Sharing the field among bonds: the XYZ model in a field on a graph of six sites and seven bonds

Each site has a spin ½ with Pauli matrices X, Y, Z, and a string is a product of these. Enclose the lowest eigenvalue E₀ of
  (a) H = −4X₁X₂ + Y₁Y₂ + Z₁Z₂ − 4X₁X₃ + Y₁Y₃ + Z₁Z₃ − 4X₂X₃ + Y₂Y₃ − 5X₂X₄ + Y₂Y₄ + 2Z₂Z₄ − 5X₃X₄ + Y₃Y₄ + 2Z₃Z₄ − 5X₄X₅ + Y₄Y₅ − 5X₄X₆ + Y₄Y₆ − 8Z₁ − 3Z₂ − 3Z₃ − 3Z₄ − Z₅ − Z₆
  (b) H = −5X₁X₂ − Y₁Y₂ + 2Z₁Z₂ − 5X₁X₃ − Y₁Y₃ + 2Z₁Z₃ − 3X₂X₃ + 2Z₂Z₃ − 5X₂X₄ − 5X₃X₄ − 5X₄X₅ + 2Z₄Z₅ − 5X₄X₆ + 2Z₄Z₆ − 6Z₁ − 8Z₂ − 8Z₃ − 6Z₄ − 3Z₅ − 3Z₆

Bounds are rounded outwards (lower ones down, upper ones up). Percentages come from the rounded numbers as printed.

(a) Giving each term its own lowest eigenvalue, E₀ ≥ −64. On one bond, ZZ = q = ±1 is conserved, so YY = −qXX and the second Z is q times the first. That leaves two anticommuting strings, so xXX + yYY + zZZ with fields −b and −b′ has the lowest level qz − √((x − qy)² + (b + qb′)²), listed below for q = 1 and then −1. Each site's field may be divided among its bonds so as to raise the total. Split H into the left sides of
  −4X₁X₂ + Y₁Y₂ + Z₁Z₂ − 4Z₁ − (1/2)Z₂ ≥ min(1 − √(5² + (9/2)²), −1 − √(3² + (7/2)²)) = 1 − √181/2
  −4X₁X₃ + Y₁Y₃ + Z₁Z₃ − 4Z₁ − (1/2)Z₃ ≥ 1 − √181/2
  −4X₂X₃ + Y₂Y₃ − (1/2)Z₂ ≥ min(−√(5² + (1/2)²), −√(3² + (1/2)²)) = −√101/2
  −5X₂X₄ + Y₂Y₄ + 2Z₂Z₄ − 2Z₂ − 2Z₄ ≥ min(2 − √(6² + 4²), −2 − √(4² + 0²)) = −6
  −5X₃X₄ + Y₃Y₄ + 2Z₃Z₄ − (5/2)Z₃ − (5/2)Z₄ ≥ min(2 − √(6² + 5²), −2 − √(4² + 0²)) = −6
  −5X₄X₅ + Y₄Y₅ + Z₄ − Z₅ ≥ min(−√(6² + 0²), −√(4² + 2²)) = −6
  −5X₄X₆ + Y₄Y₆ + (1/2)Z₄ − Z₆ ≥ min(−√(6² + (1/2)²), −√(4² + (3/2)²)) = −√145/2
So E₀ ≥ −16 − √101/2 − √145/2 − √181 ≥ −40.4994.

For an upper bound, take these blocks side by side (unnormalized, with Z = 1 on ↑):
  5|↑↑⟩ − 4|↑↓⟩ − 2|↓↑⟩ + 2|↓↓⟩ on sites 1 and 2, with ⟨X₁⟩ = −36/49, ⟨Y₁⟩ = ⟨Y₂⟩ = 0, ⟨Z₁⟩ = 33/49, ⟨X₂⟩ = −48/49, ⟨Z₂⟩ = ⟨Z₁Z₂⟩ = 9/49, ⟨X₁X₂⟩ = 36/49, ⟨Y₁Y₂⟩ = −4/49
  7|↑↑⟩ − 6|↑↓⟩ − 6|↓↑⟩ + 5|↓↓⟩ on sites 3 and 4, with ⟨X₃⟩ = ⟨X₄⟩ = −72/73, ⟨Y₃⟩ = ⟨Y₄⟩ = 0, ⟨Z₃⟩ = ⟨Z₄⟩ = 12/73, ⟨X₃X₄⟩ = 71/73, ⟨Y₃Y₄⟩ = ⟨Z₃Z₄⟩ = 1/73
  4|↑⟩ − 3|↓⟩ on site 5, with ⟨X₅⟩ = −24/25, ⟨Y₅⟩ = 0, ⟨Z₅⟩ = 7/25
  4|↑⟩ − 3|↓⟩ on site 6, with ⟨X₆⟩ = −24/25, ⟨Y₆⟩ = 0, ⟨Z₆⟩ = 7/25
A term's mean is the product of its parts' means in the blocks. This gives ⟨H⟩ = −4·(36/49) − 4/49 + 9/49 − 4·(−36/49)·(−72/73) + (33/49)·(12/73) − 4·(−48/49)·(−72/73) − 5·(−48/49)·(−72/73) + 2·(9/49)·(12/73) − 5·(71/73) + 1/73 + 2·(1/73) − 5·(−72/73)·(−24/25) − 5·(−72/73)·(−24/25) − 8·(33/49) − 3·(9/49) − 3·(12/73) − 3·(12/73) − 7/25 − 7/25 ≤ −36.0352.

Hence −40.4994 ≤ E₀ ≤ −36.0352, a gap of 12% of the trial energy's depth below the spectrum's mean (at 0). Numerically (uncertified) E₀ ≈ −36.3433, so the lower bound has 93% of the slack.

(b) Term by term, E₀ ≥ −79. Split H into the left sides of
  −5X₁X₂ − Y₁Y₂ + 2Z₁Z₂ − 3Z₁ − 4Z₂ ≥ min(2 − √(4² + 7²), −2 − √(6² + 1²)) = −2 − √37
  −5X₁X₃ − Y₁Y₃ + 2Z₁Z₃ − 3Z₁ − (9/2)Z₃ ≥ min(2 − √(4² + (15/2)²), −2 − √(6² + (3/2)²)) = −2 − 3√17/2
  −3X₂X₃ + 2Z₂Z₃ − 3Z₂ − 3Z₃ ≥ min(2 − √(3² + 6²), −2 − √(3² + 0²)) = −5
  −5X₂X₄ − Z₂ ≥ min(−√(5² + 1²), −√(5² + 1²)) = −√26
  −5X₃X₄ − (1/2)Z₃ − Z₄ ≥ min(−√(5² + (3/2)²), −√(5² + (1/2)²)) = −√109/2
  −5X₄X₅ + 2Z₄Z₅ − 3Z₄ − 3Z₅ ≥ min(2 − √(5² + 6²), −2 − √(5² + 0²)) = −7
  −5X₄X₆ + 2Z₄Z₆ − 2Z₄ − 3Z₆ ≥ min(2 − √(5² + 5²), −2 − √(5² + 1²)) = −2 − √26
So E₀ ≥ −18 − 3√17/2 − 2√26 − √37 − √109/2 ≥ −45.6857.

For an upper bound, take these blocks side by side:
  3|↑↑⟩ + 2|↑↓⟩ + 2|↓↑⟩ + |↓↓⟩ on sites 1 and 3, with ⟨X₁⟩ = ⟨X₃⟩ = 8/9, ⟨Y₁⟩ = 0, ⟨Z₁⟩ = ⟨Z₃⟩ = 4/9, ⟨X₁X₃⟩ = 7/9, ⟨Y₁Y₃⟩ = ⟨Z₁Z₃⟩ = 1/9
  3|↑⟩ + 2|↓⟩ on site 2, with ⟨X₂⟩ = 12/13, ⟨Y₂⟩ = 0, ⟨Z₂⟩ = 5/13
  6|↑↑⟩ + 4|↑↓⟩ + 5|↓↑⟩ + 3|↓↓⟩ on sites 4 and 6, with ⟨X₄⟩ = 42/43, ⟨Z₄⟩ = 9/43, ⟨Z₆⟩ = 18/43, ⟨X₄X₆⟩ = 38/43, ⟨Z₄Z₆⟩ = 2/43
  3|↑⟩ + 2|↓⟩ on site 5, with ⟨X₅⟩ = 12/13, ⟨Z₅⟩ = 5/13
This gives ⟨H⟩ = −5·(8/9)·(12/13) + 2·(4/9)·(5/13) − 5·(7/9) − 1/9 + 2·(1/9) − 3·(12/13)·(8/9) + 2·(5/13)·(4/9) − 5·(12/13)·(42/43) − 5·(8/9)·(42/43) − 5·(42/43)·(12/13) + 2·(9/43)·(5/13) − 5·(38/43) + 2·(2/43) − 6·(4/9) − 8·(5/13) − 8·(4/9) − 6·(9/43) − 3·(5/13) − 3·(18/43) ≤ −40.1445.

Hence −45.6857 ≤ E₀ ≤ −40.1445, a gap of 14% of the trial energy's depth below the spectrum's mean (at 0). Numerically E₀ ≈ −40.5664, so the lower bound has 92% of the slack.